Spectral gap of a quantum graph with eight vertices and 15 wires

The wires are AB, AD, AH, BC, BD, CE, CF, DE, DF, DG, EF, EG, FG, FH, GH of length 1. The Hamiltonian is −d²/dx², with ψ continuous and outgoing slopes that add up to zero at each vertex, so λ₁ = 0. Bound the gap λ₂. Does deleting a wire raise it or lower it?

Bounds are rounded outwards (lower ones down, upper ones up). Percentages and ratios come from the printed bounds.

No single cut disconnects the graph, so rearrangement compares it with a ring of the same length 15: λ₂ ≥ 4π²/225 ≥ 0.175.

From above, take ψ linear on each wire, with A = 11, B = 11, C = 0, D = 2, E = −6, F = −5, G = −6, H = 0.

wire | ℓ | ∫ψ′² | ∫ψ | ∫ψ²
AB | 1 | 0 | 11 | 121
AD | 1 | 81 | 13/2 | 49
AH | 1 | 121 | 11/2 | 121/3
BC | 1 | 121 | 11/2 | 121/3
BD | 1 | 81 | 13/2 | 49
CE | 1 | 36 | −3 | 12
CF | 1 | 25 | −5/2 | 25/3
DE | 1 | 64 | −2 | 28/3
DF | 1 | 49 | −3/2 | 19/3
DG | 1 | 64 | −2 | 28/3
EF | 1 | 1 | −11/2 | 91/3
EG | 1 | 0 | −6 | 36
FG | 1 | 1 | −11/2 | 91/3
FH | 1 | 25 | −5/2 | 25/3
GH | 1 | 36 | −3 | 12
all | 15 | 705 | 3/2 | 462

With its mean removed, λ₂ ≤ 705/(462 − (3/2)²/15) = 4700/3079 ≤ 1.527.

On all such functions, ∫ψ′² − 1.5∫ψ² has the diagonal (1.5, 1.5, 1.5, 2.5, 2, 2.5, 2, 1.5) and the off-diagonals −1.25 for ℓ = 1. Of its pivots 1.50, 0.458, −1.91, 10.5, 2.05, 1.84, 0.308, 0.779, one is negative, so these functions' gap exceeds 1.5. The rest of a general ψ vanishes at the vertices, adds its energy without a cross term, and costs at least π². By Cauchy–Schwarz, 1/λ₂ ≤ 1/1.5 + 1/π², so λ₂ ≥ 1.302. Dividing the wires into equal elements, the same two arguments give:

length | nodes | lower | upper | width/upper | time
1 | 8 | 1.32 | 1.53 | 14% | 1 ms
1/2 | 23 | 1.355 | 1.404 | 3.5% | 2 ms
1/4 | 53 | 1.362 | 1.374 | 0.87% | 5 ms
1/8 | 113 | 1.3636 | 1.3666 | 0.22% | 10 ms

On a wire of length ℓ, a solution of energy k² is fixed by its end values, which allows an exact count. The number of levels below k² is Σ⌊kℓ/π⌋ plus the number of negative Gaussian pivots of the vertex matrix with diagonal Σ cot kℓ and off-diagonals −1/sin kℓ.

Here every kℓ is below π, so only the pivots count.

k | pivots, A to H | count
1.1679 | 1.28, 0.354, −2.05, 8.31, 1.71, 1.45, 0.0045, 0.297 | 1
1.168 | 1.28, 0.354, −2.06, 8.30, 1.71, 1.45, 0.0011, −0.666 | 2

The count alone gives 1.36399 ≤ λ₂ ≤ 1.36423, and its lower bound is 7.8 times the first one.

Deleting a wire removes both a connection and some length. The same count is repeated for each wire.

deleted | trial ψ at its vertices | new λ₂ ≥ | new λ₂ ≤ | change of midpoint
AH | 11, 0 | 0.95619 | 0.95620 | −30%
BC | 11, 0 | 0.95619 | 0.95620 | −30%
AD | 11, 2 | 1.1994 | 1.1995 | −12%
BD | 11, 2 | 1.1994 | 1.1995 | −12%
DE | 2, −6 | 1.1766 | 1.1767 | −14%
DG | 2, −6 | 1.1766 | 1.1767 | −14%
DF | 2, −5 | 1.2113 | 1.2114 | −11%
CE | 0, −6 | 1.1939 | 1.1940 | −12%
GH | −6, 0 | 1.1939 | 1.1940 | −12%
CF | 0, −5 | 1.1508 | 1.1509 | −16%
FH | −5, 0 | 1.1508 | 1.1509 | −16%
EF | −6, −5 | 1.4365 | 1.4366 | +5.3%
FG | −5, −6 | 1.4365 | 1.4366 | +5.3%
AB | 11, 11 | 1.1692 | 1.1693 | −14%
EG | −6, −6 | 1.3044 | 1.3045 | −4.4%

Among these, the largest rise is 5.3%, for EF or FG, and the largest fall is 30%, for AH or BC.